Order of two Bloch levels at Γ in an orthorhombic lattice with space group Pca2₁

A particle in the infinite continuum has H = −∇² + V, with

V = 0.6 C₁ + 0.6 C₂ + 0.6 C₃ − 0.8 C₄
C₁ = sin 2z
C₂ = sin x sin y
C₃ = cos x sin y sin z
C₄ = cos y cos 2z

The coordinates are the phases bᵢ·r of the cell's reciprocal basis, so ∇² = ∂x² + 1.5∂y² + 0.5∂z², with energies in units of ħ²b₁²/2m. Reciprocal vectors G = (h, j, l) have integer entries, and |G|² = h² + 1.5j² + 0.5l².

At Bloch vector k = (0, 0, 0), sector A is even under (x, y, z) → (−x + π, y, z + π), and odd under (−x, −y, z + π). Sector B is even under (−x, −y, z + π), and odd under (−x + π, y, z + π). Bound their lowest levels, E_A and E_B, and Δ = E_B − E_A.

Bounds are rounded outwards (lower ones down, upper ones up). Percentages, and bounds on Δ for this V, come from the printed numbers.

Term by term V ≥ −(0.6×1 + 0.6×1 + 0.6×1 + 0.8×1) = −2.6, and subdividing the cell proves V ≥ v = −1.42.

Sector A has symmetrized waves of kinetic energy 1, 1.5, 1.5, …, of which eleven are needed.

function | kinetic energy t | mean square
f₁ = sin x | 1 | 1/2
f₂ = cos x sin z | 1.5 | 1/4
f₃ = sin y | 1.5 | 1/2
f₄ = sin x sin 2z | 3 | 1/4
f₅ = sin y sin 2z | 3.5 | 1/4
f₆ = sin x cos y cos 2z | 4.5 | 1/8
f₇ = cos 2x sin y | 5.5 | 1/4
f₈ = sin 2x sin y sin z | 6 | 1/8
f₉ = sin x cos 2y | 7 | 1/4
f₁₀ = cos x cos 2y sin z | 7.5 | 1/8
f₁₁ = sin 2y cos 2z | 8 | 1/4

C₁f₁ = f₄
C₂f₁ = (1/2) f₃ − (1/2) f₇
C₃f₁ = (1/2) f₈
C₄f₁ = f₆
Vf₁ = 0.3 f₃ + 0.6 f₄ − 0.8 f₆ − 0.3 f₇ + 0.3 f₈
C₁f₃ = f₅
C₂f₃ = (1/2) f₁ − (1/2) f₉
C₃f₃ = (1/2) f₂ − (1/2) f₁₀
C₄f₃ = (1/2) f₁₁
Vf₃ = 0.3 f₁ + 0.3 f₂ + 0.6 f₅ − 0.3 f₉ − 0.3 f₁₀ − 0.4 f₁₁

So f₁ has energy θ = 1, and squared couplings (after normalization) w₃ = 0.3² = 0.09, w₄ = 0.6²/2 = 0.18, w₆ = 0.8²/4 = 0.16, w₇ = 0.3²/2 = 0.045 and w₈ = 0.3²/4 = 0.0225. Orthogonal to f₁ and f₃, H ≥ t + v ≥ 1.5 − 1.42 = 0.08. So E = 0.04 is a lower bound if the Schur complement of H − E on f₁ and f₃ is nonnegative. Each other function lowers that by at most the product of its couplings over t + v − E, which leaves 1/2 × [[a, b], [b, c]], with
a = 0.96 − 0.18/1.54 − 0.16/3.04 − 0.045/4.04 − 0.0225/4.54 ≥ 0.774
c = 1.46 − 0.045/0.04 − 0.18/2.04 − 0.045/5.54 − 0.0225/6.04 − 0.08/6.54 ≥ 0.222
b = 0.3
As a > 0 and ac ≥ b², E_A ≥ 0.04. From above, f₁ + u f₃ has energy (1 + 0.6 u + 1.5 u²)/(1 + u²), and u = −0.47 gives E_A ≤ 0.86.

Sector B starts at t = 1, 1.5, 1.5, …, of which 13 are needed.

function | t | mean square
g₁ = cos x | 1 | 1/2
g₂ = sin y sin z | 2 | 1/4
g₃ = sin y cos z | 2 | 1/4
g₄ = cos x sin 2z | 3 | 1/4
g₅ = cos x cos y cos 2z | 4.5 | 1/8
g₆ = sin 2x sin y | 5.5 | 1/4
g₇ = cos 2x sin y sin z | 6 | 1/8
g₈ = cos 2x sin y cos z | 6 | 1/8
g₉ = sin y cos 3z | 6 | 1/4
g₁₀ = sin 2x sin y sin 2z | 7.5 | 1/8
g₁₁ = cos x cos 4z | 9 | 1/4
g₁₂ = cos 2x sin y cos 3z | 10 | 1/8
g₁₃ = cos x cos y sin 4z | 10.5 | 1/8

C₁g₁ = g₄
C₂g₁ = (1/2) g₆
C₃g₁ = (1/2) g₂ + (1/2) g₇
C₄g₁ = g₅
Vg₁ = 0.3 g₂ + 0.6 g₄ − 0.8 g₅ + 0.3 g₆ + 0.3 g₇
C₁g₄ = (1/2) g₁ − (1/2) g₁₁
C₂g₄ = (1/2) g₁₀
C₃g₄ = (1/4) g₃ + (1/4) g₈ − (1/4) g₉ − (1/4) g₁₂
C₄g₄ = (1/2) g₁₃
Vg₄ = 0.3 g₁ + 0.15 g₃ + 0.15 g₈ − 0.15 g₉ + 0.3 g₁₀ − 0.3 g₁₁ − 0.15 g₁₂ − 0.4 g₁₃

Here θ = 1, and w₂ = 0.3²/2 = 0.045, w₄ = 0.6²/2 = 0.18, w₅ = 0.8²/4 = 0.16, w₆ = 0.3²/2 = 0.045 and w₇ = 0.3²/4 = 0.0225. Keeping g₁ and g₄, with E = 0.079 below 1.5 − 1.42:
a = 0.921 − 0.045/0.501 − 0.16/3.001 − 0.045/4.001 − 0.0225/4.501 ≥ 0.7616
c = 1.4605 − 0.01125/0.501 − 0.016875/4.501 − 0.0225/6.001 − 0.045/7.501 − 0.005625/8.501 − 0.04/9.001 ≥ 1.4194
b = 0.3
As a > 0 and ac ≥ b², E_B ≥ 0.079. From above, g₁ + u g₄ has energy (1 + 0.6 u + 1.5 u²)/(1 + 0.5 u²), and u = −0.29 gives E_B ≤ 0.914.

So far −0.781 ≤ Δ ≤ 0.874, which leaves the order open. Now let P project on a sector's n functions of least kinetic energy, listed above or not. Ritz's upper bound ignores the rest. Schur's lower bound keeps the couplings to them, but lowers V to −1.42 among them. Aronszajn's lowers W = V + 1.42 ≥ 0 to WP(PWP)⁻¹PW, and also bounds the second level, which Temple's inequality needs.

sector | n | Ritz (upper) | Schur | Aronszajn | Temple | (upper − best lower)/splitting | time
A | 1 | 1.00 | −0.03 | 0.04 | no bound | 1099% | 5 ms
A | 4 | 0.85 | 0.59 | 0.63 | −2.22 | 252% | 5 ms
A | 9 | 0.779 | 0.662 | 0.678 | −0.251 | 116% | 5 ms
A | 22 | 0.7123 | 0.7064 | 0.7066 | 0.6103 | 6.5% | 7 ms
A | 49 | 0.70768 | 0.70748 | 0.70748 | 0.70150 | 0.23% | 12 ms
A | 112 | 0.7075056 | 0.7075036 | 0.7075036 | 0.7073976 | 0.0023% | 33 ms
A | 252 | 0.70750374 | 0.70750373 | 0.70750373 | 0.70750368 | 1.1×10⁻⁵% | 0.1 s
B | 1 | 1.00 | 0.07 | 0.07 | no bound | 1064% | 4 ms
B | 3 | 1.00 | 0.36 | 0.47 | no bound | 607% | 5 ms
B | 10 | 0.852 | 0.767 | 0.773 | −0.796 | 90% | 5 ms
B | 24 | 0.7980 | 0.7942 | 0.7944 | 0.6779 | 4.1% | 7 ms
B | 53 | 0.794936 | 0.794863 | 0.794864 | 0.790483 | 0.082% | 12 ms
B | 117 | 0.79487054 | 0.79486990 | 0.79486991 | 0.79480496 | 0.00072% | 34 ms

Hence 0.08736617 ≤ Δ ≤ 0.08736681, and A is lower. Among all the levels at this k (uncertified), E_A is band 4 and E_B is band 5.

First-order perturbation theory gives Δ = 0, missing the splitting. Second order gives 1 − 0.09/0.5 − 0.18/2 − 0.16/3.5 − 0.045/4.5 − 0.0225/5 ≈ 0.6698 for A, which is provably too low, by about 43% of |Δ|. For B it gives 1 − 0.045/1 − 0.18/2 − 0.16/3.5 − 0.045/4.5 − 0.0225/5 ≈ 0.8048, which is provably too high, by about 11% of |Δ|.

With λV in place of V, the two unrounded second-order sums predict Δ ≈ 0.135 λ².

λ | predicted | certified Δ
−1 | 0.135 | [0.0873, 0.0874]
0.25 | 0.00844 | [0.00821, 0.00822]
0.5 | 0.0338 | [0.0304, 0.0305]
1 | 0.135 | [0.0873, 0.0874]
2 | 0.540 | [0.0802, 0.0803]
4 | 2.16 | [0.0262, 0.0263]